Particular solutions in a notched quadrilateral

The vertices are A(0, 0), B(3, 2), C(7, 3) and D(1, 4), anticlockwise. Enclose the lowest eigenvalues of the continuum −∇² with hard walls.

Bounds are rounded outwards (lower ones down, upper ones up), and the relative error ε is rounded up.

In polar coordinates about a corner, with θ = 0 on the next side and continuous across the polygon, write [ν] = J_ν(1.73r) sin νθ. If ν is a multiple of 180°/angle, this vanishes on both adjacent sides. The sum u of the terms below solves −∇²u = 1.73²u exactly, and is fitted to be small on the walls. Every fit starts from an accurate finite-element estimate of the level.

corner | angle | terms | r, θ at (2, 2.6) | value there
A | 42.27° | 0.03[4.258] | 3.280, 18.7° | 0.0116
B | 199.65° | 1.29[0.902] − 0.8[1.803] + 0.36[2.705] + 0.47[3.606] − 0.08[4.508] − 1.25[5.409] + 0.44[6.311] + 1.66[7.212] | 1.166, 135.0° | 0.9576
C | 23.50° | none | 5.016, 14.0° | 0
D | 94.57° | 0.06[1.903] + 0.02[5.710] + 0.02[7.613] | 1.720, 49.6° | 0.0292

side | u at its midpoint, corner by corner | proved bound on its size along the side
AB | −0.00069 | 0.0020
BC | 0.0041 − 0.0026 = 0.0015 | 0.0064
CD | −0.004 + 0.014 = 0.010 | 0.021
DA | −0.0088 | 0.011

On the disc of radius 1.05 about (2, 2.6), the angular mean of u is 0.998 J₀(1.73r), whose square integrates to 0.998²π×1.05²(J₀² + J₁²), with J₀ = 0.330 and J₁ = 0.582 at the rim. So ‖u‖ ≥ 1.24. Then ε = (wall maximum)√area/‖u‖ ≤ 0.021√10/1.24 ≤ 0.054, and Moler–Payne puts a level between 1.73²/(1 ± ε), in [2.83, 3.17]. It is λ₁, since finite elements prove λ₂ ≥ 5.46. Longer sums, with the wavenumber refitted, give:

terms | relative error ε | lower | upper | time
16 | 0.019 | 2.92 | 3.04 | 0.2 s
24 | 0.0036 | 2.968 | 2.991 | 0.3 s
32 | 0.00072 | 2.9771 | 2.9815 | 0.4 s
40 | 0.00034 | 2.9782 | 2.9803 | 0.4 s
48 | 6.4×10⁻⁵ | 2.97904 | 2.97943 | 0.5 s

With one corner left out and all 32 terms placed at the others, ε is 0.057 without B (ν = 0.902), 0.0014 without C (ν = 7.660), 0.0011 without A (ν = 4.258) and 0.00059 without D (ν = 1.903).

Higher levels are enclosed in the same way, and numbered by finite-element bounds on their neighbours.

level | the one before ≤ | the next ≥ | ε, 48 terms | enclosure
2 | 2.98 | 7.25 | 0.00019 | 5.5142 to 5.5164
3 | 5.52 | 8.99 | 0.00016 | 7.3423 to 7.3448
4 | 7.35 | 10.4 | 0.0020 | 9.125 to 9.163